Random isotopes in a harmonic three-leg ladder: the zero-point energy

Atoms of mass 1 on the infinite three-leg ladder (A sites on the middle leg, B sites on the outer two) have one displacement x each. An A site (1/3 of all) has 2 middle bonds and 2 rung bonds, and a B site has 2 outer bonds and 1 rung bond. A bond costs ½K(x_i − x_j)², with K = 1 (middle), 3 (outer) and 2 (rung), and each site has a tether x². Independently, with probability 1/4, each B atom has its mass multiplied by 9.
Bound the quantum ground-state energy per atom, e, with ħ = 1.

Bounds and ranges, including those in percent, are rounded outwards (lower ends down, upper ends up). Gaps and other percentages come from the printed bounds.

Let ξ = 1 or 1/9 be the factor on a B atom's inverse mass, so that ξ_k = ⟨ξᵏ⟩ = 7/9, 61/81, 547/729, 4921/6561. With D the force-constant matrix in mass-weighted coordinates, e = ½ tr √D per atom. This is 1.481061 to 1.481062 if every ξ = 1, and 0.804017 to 0.804018 if every ξ = 1/9. It is jointly concave in the ξ's and, as a trace norm, jointly convex in their square roots. By Jensen's inequality, the uniform crystal with ξ = 7/9 gives e ≤ 1.3608, and that with ξ = 25/36 = ⟨√ξ⟩² gives e ≥ 1.3112. With Φ the force constants, D has the spectrum of D′ = √Φ M⁻¹ √Φ, which is linear in the ξ's. Raising one ξ lowers D′^(−1/2), and with it the slope of e in any other, so e is also concave in the probability. Two pure domains thus give e ≥ 3/4 × 1.481061 + 1/4 × 0.804017 ≥ 1.3118.

At most μ₀ = 1 mode per atom can have ω > 0. The moments μ_k = tr Dᵏ per atom are sums over closed walks on the atoms. Staying has the weight 8/m on A and 10/m on B, and stepping along a bond −K/m. Using one B atom j times brings a factor ξ_j:
μ₁ = 8/3 + (20/3)ξ₁ = 212/27
μ₂ = 22 + (16/3)ξ₁ + (200/3)ξ₂ + 12ξ₁² = 20318/243
μ₃ = 560/3 + 64ξ₁ + 80ξ₂ + (2000/3)ξ₃ + 360ξ₁ξ₂ = 2204024/2187
μ₄ = 4870/3 + 704ξ₁ + (2624/3)ξ₂ + (256/3)ξ₁² + (3200/3)ξ₃ + 192ξ₁ξ₂ + (20000/3)ξ₄ + 4800ξ₁ξ₃ + 2508ξ₂² + 216ξ₁²ξ₂ ≈ 13116.36

Now 2e sums ω over the modes, and μ_k sums ω²ᵏ. By Hölder's inequality, e ≤ ½√(μ₀μ₁) ≤ 1.4011 and e ≥ ½√(μ₁³/μ₂) ≥ 1.2030. Polynomials that are nonnegative for ω ≥ 0 and have no odd power beyond ω, summed over the modes, do better:
(ω − 2)²(ω − 3.5)²(ω² + 11ω + 37.25) = ω⁶ − 39.5ω⁴ + 850.3125ω² − 2329.25ω + 1825.25 ≥ 0, so 4658.5e ≤ 1825.25μ₀ + 850.3125μ₁ − 39.5μ₂ + μ₃, or e ≤ 1.3324.
ω(ω − 3)²(ω − 4)²(61ω³ + 854ω² + 4309ω + 8232) = 61ω⁸ − 3194ω⁶ + 64621ω⁴ − 762480ω² + 1185408ω ≥ 0, so 2370816e ≥ 762480μ₁ − 64621μ₂ + 3194μ₃ − 61μ₄, or e ≥ 1.2664.

Such polynomials with n double roots need the moments up to μ_2n, and the best roots are Gauss nodes. The moments are exact, from an expansion in the fluctuations of ξ with the listed number of terms.
n | μ_2n/μ_(2n−1) | terms | e ≥ | e ≤ | gap/upper bound | seconds from n − 1 to n
2 | 13.0 | 242 | 1.275 | 1.332 | 4.3% | 0.003
3 | 14.2 | 819 | 1.2948 | 1.3180 | 1.8% | 0.004
4 | 14.9 | 2487 | 1.3045 | 1.3149 | 0.79% | 0.007
5 | 15.3 | 7106 | 1.3099 | 1.3141 | 0.32% | 0.02
6 | 15.5 | 19597 | 1.31224 | 1.31385 | 0.12% | 0.05
8 | 15.8 | 137270 | 1.31335 | 1.31375 | 0.030% | 0.3
10 | 16.0 | 896802 | 1.313611 | 1.313716 | 0.0080% | 3
11 | 16.1 | 2242640 | 1.313664 | 1.313713 | 0.0037% | 8
In all, 1.313664 ≤ e ≤ 1.313713.

The random mixture lies 0.142% to 0.146% above two pure domains, so zero-point motion strictly favours demixing. At other probabilities, with n = 10:
probability | μ₁ | μ₂ | e ≥ | e ≤ | excess over domains
0.1 | 236/27 | 96.903 | 1.414249 | 1.414283 | 0.063% to 0.066%
0.5 | 172/27 | 15166/243 | 1.144886 | 1.145068 | 0.20% to 0.23%
0.75 | 44/9 | 3434/81 | 0.974873 | 0.975159 | 0.16% to 0.20%
0.9 | 4 | 20894/675 | 0.872399 | 0.872623 | 0.07% to 0.11%